How low can the lattice energy of rigid-ion Zr₂P₂S be, over all crystal structures?

Ions are modelled as classical hard spheres with central point charges: Zr⁴⁺ of radius 0.75 Å, P³⁻ of radius 2.1 Å and S²⁻ of radius 1.85 Å. Two ions that don't overlap have the energy Z_i Z_j/r, with r in Å, so the unit is e²/(4πε₀ Å), about 14.4 eV. The radii only define a model, which needn't reproduce a real compound. Bound E₀, the infimum of the Ewald energy per formula unit over all periodic arrangements with the composition Zr₂P₂S, at any density and with any cell.

Bounds are rounded outwards (lower ones down, upper ones up). Gaps come from the printed bounds.

Onsager spreads each charge over its ion's surface. By Newton's theorem no pair energy changes, and the total with the self-energies Z²/(2R) is a nonnegative field energy. So E₀ ≥ −(32/0.75 + 18/2.1 + 4/1.85)/2 ≈ −(42.6667 + 8.5714 + 2.1622)/2 ≥ −26.8. Shells of like sign may overlap, since that only lowers their repulsion. So the cations' shells can grow by δ if the anions' shrink by δ. The best δ solves 32/(0.75 + δ)² = 18/(2.1 − δ)² + 4/(1.85 − δ)², and δ = 0.78 gives E₀ ≥ −(32/1.53 + 18/1.32 + 4/1.07)/2 ≈ −(20.915 + 13.6364 + 3.7383)/2 ≥ −19.15.

The contact distances are Zr–Zr 1.5, Zr–P 2.85, Zr–S 2.6, P–P 4.2, P–S 3.95, S–S 3.7, and the radius ratios are 0.36 and 0.41. Each structure type (or its antitype) below has its free parameters tuned within a range and is shrunk until ions touch. Only the nearest shells are listed.
type | P around Zr | S around Zr | touching, to 0.5% | volume (Å³) | E, at most
La₂O₂S (c/a = 1.91) | 3 at 2.85, 1 at 3.72 | 3 at 3.72, 3 at 6.10 | Zr–P, P–P | 187 | −14.65
The first is P-3m1 with a = 4.832 and c/a = 1.911, Zr at (1/3, 2/3, 0.267), P at (1/3, 2/3, 0.67), S at (0, 0, 0).
The La₂O₂S type lies 4.5 above the better smearing bound. No shells overlap in it, so all of that is field energy.

More generally, replace each pair energy by a smooth h_ij(r) that is no larger beyond contact. If the matrix of Fourier transforms ĥ_ij(k) is positive semidefinite, the sum of h over all pairs and self-pairs is a sum of squares over k, so E₀ ≥ −[2h_ZrZr(0) + 2h_PP(0) + h_SS(0)]/2. A semidefinite program takes h_ij as a Gaussian-smoothed pair energy plus a polynomial in r² times a Gaussian, and interval arithmetic verifies it. Its dual is the relaxed optimum, a set of neighbour shells (uncertified, and counted only above 0.02 neighbours) that no crystal need have. Gaps are relative to the best lattice energy found.
method | P touching Zr | S touching Zr | h_ZrZr(0), h_PP(0), h_SS(0) | lower bound | gap | seconds (per Gaussian width)
ionic radii | – | – | 21.3333, 4.2857, 2.1622 | −26.8 | 83% | –
shifted radii | – | – | 10.458, 6.818, 3.738 | −19.15 | 31% | –
degree 3 | 4.76 | 1.73 | 7.969, 6.830, 3.749 | −16.68 | 14% | 1.6
degree 7 | 4.19 | 1.55 | 7.7225, 6.6500, 3.6364 | −16.20 | 11% | 1.5
degree 15 | 4.12 | 1.54 | 7.741, 6.603, 3.604 | −16.15 | 10% | 3.9
degree 23 | 4.12 | 1.54 | 7.742, 6.601, 3.603 | −16.15 | 10% | 5.1
So −16.15 ≤ E₀ ≤ −14.65.

nearest shells | relaxed optimum | La₂O₂S type
Zr around Zr | 11.8 at 4.60, 2.49 at 5.63 | 6 at 4.83, 3 at 5.13
P around Zr | 4.12 at 2.85, 9.97 at 5.24 | 3 at 2.85, 1 at 3.72
S around Zr | 1.54 at 2.60, 4.08 at 4.97 | 3 at 3.72, 3 at 6.10
P around P | 8.6 at 4.20, 9.27 at 6.21 | 3 at 4.20, 6 at 4.83
S around P | 5.11 at 3.95, 0.6 at 5.95 | 3 at 4.13, 3 at 6.36
S around S | 0.075 at 3.70, 7.38 at 5.68 | 6 at 4.83, 6 at 8.37
Without the hard cores between like charges, the bound falls to −17.11, and the optimum has P–P pairs at 3.50, P–S pairs at 3.14 and S–S pairs at 2.79.